Moment hierarchy for the spin-1/2 Heisenberg model on the frustrated bilayer kagome lattice, J = (0.8, 0.4, 1)

Spins 1/2 sit on the infinite frustrated bilayer kagome lattice. Its 2D cell has six sites (A1 to A6), and A3(−1,1) is A3 shifted by (−1,1) cells. Each cell's 27 bonds form three symmetry classes:
class 1, J₁ = 0.8: A1–A3, A1–A3(−1,1), A1–A5, A1–A5(0,1), A2–A4, A2–A4(1,−1), A2–A6, A2–A6(1,0), A3–A5, A3–A5(1,0), A4–A6, A4–A6(0,1) (in a layer, making separate nets)
class 2, J₂ = 0.4: A1–A4, A2–A3, A5–A6 (rungs, making dimers)
class 3, J₃ = 1: A1–A2, A1–A2(−1,1), A1–A6, A1–A6(0,1), A2–A5, A2–A5(1,0), A3–A4, A3–A4(1,−1), A3–A6, A3–A6(1,0), A4–A5, A4–A5(0,1) (diagonals between the layers, making a connected net)
H = Σ J Sᵢ·Sⱼ counts each bond once, with ħ = 1. Bound the ground-state energy per site, e.

Bounds and proved ranges are rounded outwards (lower ends down, upper ends up), and a tiny safety margin can shift even round values. Gaps and percentages come from the printed numbers.

Let c₁, c₂, c₃ be the means of ⟨S·S⟩ over each class. Then e = 1.6 c₁ + 0.2 c₂ + 2c₃. Adding angular momenta shows 3c₁ ≥ −3/4 on a triangle (A1, A3, A5), c₁ + 2c₃ ≥ −3/4 on a triangle (A1, A2, A6) and 4c₁ + 2c₂ + 4c₃ ≥ −3/2 on a 5-site simplex (A1, A2, A4, A5, A6). Multiplying by 2/15, 0.8 and 0.1 and summing gives e ≥ −0.8500.

Any state bounds e from above. These repeat a unit along the given cell vectors, perhaps with commuting or disjoint gates on top, so that interval arithmetic can evaluate them on the infinite lattice.
optimized unit | repeated by | e ≤
six unentangled spins | (1,0) (0,1) | −0.4 + 10⁻⁶
six spins with 27 commuting gates exp(−iθSᶻSᶻ), one a bond, in local axes | (1,0) (0,1) | −0.5183
one 16-site and one 8-site cluster | (2,−2) (1,1) | −0.4944
one 16-site and one 8-site cluster joined by five 4-site gates | (2,−2) (1,1) | −0.5329

The matrix ⟨P†Q⟩ over any list of operators is positive semidefinite in every state. A ground state averaged over symmetries keeps its energy, so entries can be equated under translations and 24 point operations, and many vanish or coincide by spin symmetries and time reversal. Optimizing over the remaining entries, or moments, is a semidefinite program, whose dual certificate is verified in interval arithmetic. The list is centred on A1, with 1 included, and reach is the sum of an operator's sites' distances from the centre, in bonds. For example, with A1, A3, A4 as sites 0 to 2, the matrix's real part, summed over components, includes
P \ Q | S₀ | S₁ | S₂ | iS₀×S₁ | iS₀×S₂
S₀ | 3/4 | c₁ | c₂ | −c₁ | −c₂
S₁ | c₁ | 3/4 | c₃ | c₁ | 0
S₂ | c₂ | c₃ | 3/4 | 0 | c₂
iS₀×S₁ | −c₁ | c₁ | 0 | 3/8 − (1/2)c₁ | (1/2)c₃
iS₀×S₂ | −c₂ | 0 | c₂ | (1/2)c₃ | 3/8 − (1/2)c₂

rung | operators added (how many) | moments | e ≥ | relative gap to −0.5329 | uncertified c₁, c₂, c₃ | seconds
1 | Sᵢ to reach 1 (10) | 7 | −1.2001 | 125% | −0.38, 0.75, −0.38 | <0.1
2 | Sᵢ to reach 3 (54) | 41 | −1.2001 | 125% | −0.38, 0.75, −0.38 | <0.1
3 | Sᵢ·Sⱼ on bonds to reach 3 (61) | 159 | −0.7522 | 41% | −0.18, 0.24, −0.26 | 0.1
4 | Sᵢ×Sⱼ on bonds to reach 4 (85) | 492 | −0.6726 | 26% | −0.17, 0.24, −0.22 | 0.6
5 | rank-2 SᵢSⱼ on bonds to reach 3 (61) | 492 | −0.6724 | 26% | −0.17, 0.24, −0.22 | 0.6
6 | products of spins two steps apart to reach 2 (96) | 1021 | −0.6653 | 25% | −0.18, 0.24, −0.21 | 2
7 | three-spin products to reach 2 (144) | 1331 | −0.6433 | 21% | −0.18, 0.25, −0.20 | 5
8 | Sᵢ to reach 4 (90); Sᵢ·Sⱼ on bonds to reach 8 (349); Sᵢ×Sⱼ on bonds to reach 7 (283); rank-2 SᵢSⱼ on bonds to reach 8 (349) | 5973 | −0.6312 | 18% | −0.18, 0.25, −0.19 | 190
Rank 2 is the symmetric traceless part of the tensor product, and pairs two steps apart get all three products. Three-spin products live on connected triples, as Sᵢ(Sⱼ·Sₖ) and Sᵢ·(Sⱼ×Sₖ). The levels of a bond require −c₂ ≥ −0.25, but rungs 1 and 2 have −0.75 and −0.75. Rung 3 has −0.24.

Starting from rung 7's −0.6433, each group of operators is either dropped or extended by one shell, and the extensions' gains were used to choose rung 8:
operators | e ≥ if dropped | next reach (how many) | moments | e ≥ if extended
Sᵢ | −0.6519 | 4 (90) | 1995 | −0.6433
Sᵢ·Sⱼ on bonds | −0.6435 | 4 (85) | 1464 | −0.6433
Sᵢ×Sⱼ on bonds | −0.6525 | 5 (149) | 1983 | −0.6318
rank-2 SᵢSⱼ on bonds | −0.6433 | 4 (85) | 1464 | −0.6433
products of spins two steps apart | −0.6480 | 3 (240) | 1979 | −0.6405
three-spin products | −0.6653 | not run | – | –
Dropping three-spin products costs most, 0.022 or 20% of that rung's gap. Of the extensions that were run, that of Sᵢ×Sⱼ on bonds gains most, 0.0115 or 10% of that rung's gap. Adding Sᵢ·Sⱼ on bonds gained 0.4479 at first, but only 0.0002 of that is lost by dropping them now.

Rung 8 raises the −0.8500 worked out above to −0.6312, with a separate certificate that isn't printed. So −0.6312 ≤ e ≤ −0.5329, which is 0.1329 to 0.2312 below the unentangled state's −0.4. Diagonalizing 18 sites with periods (1,1) (1,−2) gives an uncertified −0.6103. Minimizing and maximizing a mean under rung 7 and e ≤ −0.5329 bounds it too.
symmetry-averaged mean | rung 8, uncertified | best trial state | proved range
c₁ | −0.183 | −0.145 | −0.233 to 0.062
c₂ | 0.248 | 0.229 | ≥ −0.065
c₃ | −0.194 | −0.173 | −0.314 to −0.094
S·S on A1–A3(−1,0) (2 steps) | 0.062 | not run | −0.182 to 0.247
S·S on A1–A1(0,1) (2 steps) | 0.066 | not run | −0.189 to 0.247
S·S on A1–A1(1,0) (3 steps) | −0.034 | not run | ≥ −0.472
S·S on A1–A4(1,0) (3 steps) | −0.036 | not run | not run
S·S on A1–A1(1,1) (4 steps) | 0.031 | not run | not run

At other values of J₁, rung 7 and a state with commuting gates, its repeating unit and angles chosen afresh for each row, give these bounds, beside the rung's uncertified means:
J₁ | e ≥ | e ≤ | relative gap | c₁ | c₂ | c₃ | S·S on A1–A3(−1,0)
0.2 | −0.6454 | −0.5977 | 8.0% | 0.18 | −0.20 | −0.34 | 0.18
0.4 | −0.5844 | −0.5217 | 12% | 0.11 | −0.08 | −0.33 | 0.14
0.6 | −0.5800 | −0.4637 | 25% | −0.10 | 0.16 | −0.25 | 0.08
1 | −0.7191 | −0.5789 | 24% | −0.19 | 0.25 | −0.19 | 0.07
1.2 | −0.7967 | −0.6435 | 24% | −0.20 | 0.25 | −0.19 | 0.07
1.6 | −0.9591 | −0.7800 | 23% | −0.21 | 0.24 | −0.17 | 0.06